Bound states of a waveguide junction with three leads

· A · · ↑ ·
· B C D E →
· · F · G ·
· H I J K L
← M · N · ·

The lettered columns are 1, 3, 1, 3 and 2 wide, and the rows, from the top, 1, 2, 2, 3 and 2 high. Each arrow continues its row or column to infinity. With hard walls, bound the eigenvalues λₙ of −∇² below the continuum.

Bounds are rounded outwards (lower ones down, upper ones up). Gaps and binding energies come from the printed numbers.

The leads are 2 and 3 wide, so the continuum's edge is π²/9 = 1.096623. Hersch's method gives each shared border its own number p, and adds p∫ψ² over that border to the energy on one side and −p∫ψ² on the other, which changes nothing in total. Each piece then separates into intervals with these Robin coefficients at their ends (∞ at walls), and λ₁ is at least the lowest piece's level. The table gives each interval's two coefficients and its ground state, with rounded constants and coordinates measured within the piece, and adds up the exact levels, each rounded down.

piece | x ends: ground state | y ends: ground state | level ≥
A | (∞, ∞): sin(πx) | (−3, ∞): sinh(2.98(1−y)) | 9.869 − 8.909 = 0.960
B | (∞, −1.3): sinh(0.978x) | (∞, 3): sin(1.36y) | −0.956 + 1.844 = 0.888
C | (1.3, 0.3): sin(0.555x + 0.40) | (−0.2, ∞): sin(0.632(2−y)) | 0.307 + 0.399 = 0.706
D | (−0.3, −1): cosh(1.28x − 0.24) | (∞, ∞): sin(πy/2) | −1.646 + 2.467 = 0.821
E | (1, 1.32): sin(0.687(3−x) + 0.48) | (0.1, 0.61): cos(0.525y − 0.19) | 0.471 + 0.275 = 0.746
F | (∞, ∞): sin(πx/3) | (−0.5, 0.2): cosh(0.554(2−y) + 0.38) | 1.096 − 0.307 = 0.789
G | (∞, ∞): sin(πx/3) | (−0.5, −0.1): cosh(0.627(2−y) − 0.16) | 1.096 − 0.393 = 0.703
H | (∞, −1): x | (1.9, ∞): sin(0.900(3−y)) | 0.809
I | (1, 0.1): sin(0.454x + 0.43) | (∞, 0.5): sin(0.725y) | 0.205 + 0.525 = 0.730
J | (−0.1, −0.1): cosh(0.451x − 0.23) | (3, ∞): sin(0.945(3−y)) | −0.204 + 0.893 = 0.689
K | (0.1, 0.7): sin(0.421(3−x) + 0.54) | (∞, 0.5): sin(0.725y) | 0.177 + 0.525 = 0.702
L | (−0.7, ∞): sinh(0.570(2−x)) | (∞, ∞): sin(πy/3) | −0.326 + 1.096 = 0.770
M | (1.32, ∞): sin(2.13(1−x)) | (∞, −1.9): sinh(1.90y) | 4.521 − 3.603 = 0.918
N | (∞, ∞): sin(πx) | (∞, −3): sinh(3.00y) | 9.869 − 9.000 = 0.869

The leads at E and M, with p = −1.32, have π²/4 − 1.32² ≥ 0.725 and the lead at E, with p = −0.61, has π²/9 − 0.61² ≥ 0.724. So λ₁ ≥ 0.689.

Cutting off a lead 1.5 widths down with a Robin wall of coefficient κ leaves a tail that costs at least its threshold minus κ². So λₙ is at least the smaller of that and the cut region's n-th level, which finite elements bound by Lehmann–Goerisch. The same functions, with tails that decay at the rate κ, give upper bounds. Binding is the edge minus the upper bound.

n | widest lead's κ | lower | upper | binding/edge | gap/binding
1 | 0.5186 | 0.827494 | 0.827536 | 24.5% | 0.016%
2 | 0.3625 | 0.965081 | 0.965172 | 12.0% | 0.069%
3 | 0.1851 | 1.06229 | 1.06233 | 3.13% | 0.12%

Neumann cuts at the arrows' tails (Robin ones in narrower leads) leave level 4 at or above 1.431, so exactly three levels lie below the edge. The maps give the trial probabilities in percent (uncertified), with the sign of ψ, or ± where both signs matter.

n = 1, with 2% in the leads:
<1  ·  ·  ·  ·
<1  1 <1  8  ·
 ·  5  · 12  ·
 1 22  9 37  3
<1  · <1  ·  ·

n = 2, with 15% in the leads:
 <1   ·   ·   ·   ·
 <1  +1  −1 −28   ·
  · +10   · −10   ·
 +1 +30  +2  ±2  <1
 <1   ·  <1   ·   ·

n = 3, with 23% in the leads:
 <1   ·   ·   ·   ·
 <1  −3  −1 −15   ·
  ·  −9   ·  ±3   ·
 <1 −12  +1 +29  +4
 <1   ·  <1   ·   ·